Be₂⁷⁺ at a bond length of 1.5, lowest δg state: finding a lower bound with a short, complete proof

An electron moves around two fixed nuclei on the z axis: A, of charge 4, at z = −0.75, and B, of charge 4, at z = 0.75. Its distances are a from A and b from B. E is the lowest level with angular momentum 2 about the z axis. In atomic units, without the constant Coulomb energy between A and B,
  H = −∇²/2 + V, with V = −4/a − 4/b.
A large variational calculation gives a computed E, which guides the searches but is not used in the proofs. The task is to prove a lower bound without a basis set, and to find an upper bound.

Use the prolate spheroidal coordinates λ = 2(a + b)/3 and μ = 2(a − b)/3, and let p = λ² − μ², so that λ ≥ 1, −1 ≤ μ ≤ 1 and V = −32λ/(3p). The lowest state is unique and has no nodes beyond those that its symmetry forces, so it is χ times a function of λ and μ that is even in μ, where χ = (x + iy)². As ∇²χ = 0, ∇²(χf) = χΔf, where Δf = ∇²f + 2∇χ·∇f/χ. Then
  |∇λ|² = 16(λ² − 1)/(9p), |∇μ|² = 16(1 − μ²)/(9p), ∇λ·∇μ = 0, Δλ = 32λ/(3p), Δμ = −32μ/(3p).

The local energy of φ = χ exp(−S) is
  W = Hφ/φ = V + ΔS/2 − |∇S|²/2.
For any state ψ of this form, integration by parts gives ⟨ψ|H − W|ψ⟩ = ∫|∇ψ − ψ∇φ/φ|²/2 ≥ 0, so E ≥ inf W (Barta's inequality). Here S must be finite inside the region. It may have cusps, but no kink across a surface, which would add a delta function to W. To be checked by hand, the proof must be short, so allow at most 25 terms in the numerator of W minus a constant, as one fraction in λ and μ. Limits are for ε → 0⁺. Proved bounds are rounded outwards, the window comes from the printed bounds, and its percentage is rounded up.

A beam search adds simple terms to S one at a time, within that limit, with constants sized from the variational calculation. At each step it keeps up to three forms of S, judged by their gap to the computed E and the length of the numerator, and in all it tries about 80. The steps below retrace the start of the winning form, and show in hindsight that all but the last fall short of the final bound. Each new term is compared with others that are picked afterwards, from those that do clearly worse, or from the best few of those that are too long for the search.

Start with S = αλ, for which
  W = −8α²(λ² − 1)/(9p) + 16(α − 2)λ/(3p).
A search over simple configurations finds a few that bound inf W from above.
  At λ = 1 + ε, μ = 1 (at B), εW tends to C₁ = 8α/3 − 16/3, which must not be negative.
  At λ = 3, μ = 1 (on the axis, 1.5 from B), W is W₁ = −8α²/9 + 2α − 4.
So inf W ≤ W₁ + C₁/2 = −8α²/9 + 10α/3 − 20/3 = −85/24 − (8α − 15)²/72. Whatever the coefficients, that is at most −3.54.

Some candidates for a term βf, with all the coefficients optimized (computed):
  f | terms in the numerator | best β | inf W
  μ² | 5 | −0.24 | −2.86
  ln(0.3 + μ²) | 10 | −0.21 | −3.03
  ln(λ) | 6 | no gain (meaning under about 1% of what is left to gain)
  ln(5 + λ² − μ²) | 16 | 1.5 | −3.11
The winning form has f = μ², for which Δf = 32(1 − 7μ²)/(9p), so that S = αλ + βμ² and
  W = 16β(1 − μ²)/(9p) − 8α²(λ² − 1)/(9p) + 16(α − 2)λ/(3p) − 32βμ²/(3p) − 32β²μ²(1 − μ²)/(9p).
A search over simple configurations finds a few that bound inf W from above.
  At λ = 3, μ = 1 (on the axis, 1.5 from B), W is W₁ = −8α²/9 + 2α − 4β/3 − 4.
  At λ = 2, μ = 0 (in the midplane), W is W₂ = −2α²/3 + 8α/3 + 4β/9 − 16/3.
So inf W ≤ W₁/4 + 3W₂/4 = −13α²/18 + 5α/2 − 5 = −295/104 − (26α − 45)²/936. Whatever the coefficients, that is at most −2.836.

Some candidates for a term γf, with all the coefficients optimized (computed):
  f | terms in the numerator | best γ | inf W
  λ² | 7 | no gain
  ln(0.3 + μ²) | 11 | −0.0022 | −2.856
  ln(λ) | 7 | −0.19 | −2.830
The winning form has f = ln(λ), for which Δf = 16(1/λ² + 5)/(9p), so that S = αλ + βμ² + γ ln(λ).
The winning form has one more term, 1/λ², which raises inf W to about −2.8241 (computed). But no short proof is found beyond this step, so stop here.
This step's optimum has α ≈ 1.74, β ≈ −0.238 and γ ≈ −0.188. To leave room to round the coefficients, aim for E ≥ −2.831.

Round the coefficients to fractions one at a time, optimizing the rest again. Repeat with larger denominators, and keep the shortest proof found. With S = 1.74λ − 0.24μ² − 0.19 ln(λ),
  p(V + 2.831) = 2831λ²/1000 − 32λ/3 − 2831μ²/1000
  pΔS/2 = −38/(225λ²) − 38/45 + 232λ/25 + 224μ²/75 − 32/75
  p|∇S|²/2 = 8(1.74 − 0.19/λ)²(λ² − 1)/9 + 128μ²(1 − μ²)/625
The variables separate, as p(W + 2.831) = F + G with
  F = −171/(1250λ²) − 1102/(1875λ) + 1361/750 − 1498λ/1875 + 699λ²/5000
  G = −32/75 − 737μ²/15000 + 128μ⁴/625
Numerically, F is lowest near λ = 1.00, at 0.4310, and G near μ = 0.35, at −0.4296. As p > 0, it is enough to prove F ≥ 0.43 and G ≥ −0.43.
Clearing the denominators of F,
  N = 15000λ²(F − 0.43) = −2052 − 8816λ + 20770λ² − 11984λ³ + 2097λ⁴
Put λ = 1 + v, with v ≥ 0. Then
  N = 15 + 5160v − 2600v² − 3596v³ + 2097v⁴
Rounding each coefficient down gives N ≥ 5Q, where
  Q = 3 + 1032v − 520v² − 720v³ + 418v⁴
    Its terms come closest to cancelling near v = 1.5, so try simple squares, including some that are small there, and choose among them by linear programming:
    = 114v(3 − 2v)² + 42v²(10 − 7v)²/5 + 3 + 6v + 8v² + 32v⁴/5
Clearing the denominators of G,
  M = 15000(0.43 + G) = 50 − 737μ² + 3072μ⁴
Using the symmetry, take 0 ≤ μ ≤ 1. Then rounding each coefficient down gives M ≥ 10R, where
  R = 5 − 74μ² + 300μ⁴
    Its terms come closest to cancelling near μ² = 0.13, so try simple squares, including some that are small there, and choose among them by linear programming:
    = 14(1 − 8μ²)²/3 + 1/3 + 2μ²/3 + 4μ⁴/3
In the final forms, every term is a product of squares and of factors that are nonnegative in the allowed ranges, so W ≥ −2.831 everywhere, and E ≥ −2.831.

For an upper bound, try ψ = χP exp(−S), with S = αλ and P a polynomial. With the parameters optimized (computed), a constant polynomial gives −2.81766.
For one more term in it, seven candidates are tried. The best, and a few of those that do clearly worse, would give:
  μ²: −2.82162
  μ⁴: −2.82053
  λ³: −2.81806
Keep μ².

Take S = 5λ/3 and P = 4 + μ². By the variational principle E ≤ ⟨WP² + |∇P|²/2⟩/⟨P²⟩, where ⟨X⟩ is the mean of X with weight |χ|² exp(−2S). Here
  W = V + ΔS/2 − |∇S|²/2 = 8(25 − 18λ − 25λ²)/(81p)
  P² = 16 + 8μ² + μ⁴
  |∇P|²/2 = 32(μ² − μ⁴)/(9p)
The volume element times |χ|² is proportional to (1 − μ²)²(λ² − 1)²(λ² − μ²), with μ from 0 to 1 and λ from 1 to ∞. Every integrand is then a polynomial times exp(−kλ), and the integrals Aₙ of λⁿ exp(−kλ) obey Aₙ = A₀ + nAₙ₋₁/k. This gives ⟨1/p⟩ = 310/1437, ⟨λ/p⟩ ≈ 0.4528, ⟨λ²/p⟩ ≈ 1.031, ⟨μ²/p⟩ ≈ 0.03082, ⟨λμ²/p⟩ ≈ 0.06469, ⟨μ²⟩ ≈ 0.1370, ⟨λ²μ²/p⟩ ≈ 0.1473, ⟨μ⁴/p⟩ ≈ 0.01027, ⟨λμ⁴/p⟩ ≈ 0.02156, ⟨μ⁴⟩ ≈ 0.04442 and ⟨λ²μ⁴/p⟩ ≈ 0.04909.
With the exact means, ⟨P²⟩ ≈ 17.14031 and ⟨WP² + |∇P|²/2⟩ ≈ −48.36281, which proves E ≤ −2.82158.

Together, −2.831 ≤ E ≤ −2.82158, a window of 0.00942. The continuum for this symmetry starts at 0, so the state is bound, and the window is at most 0.34% of its binding energy.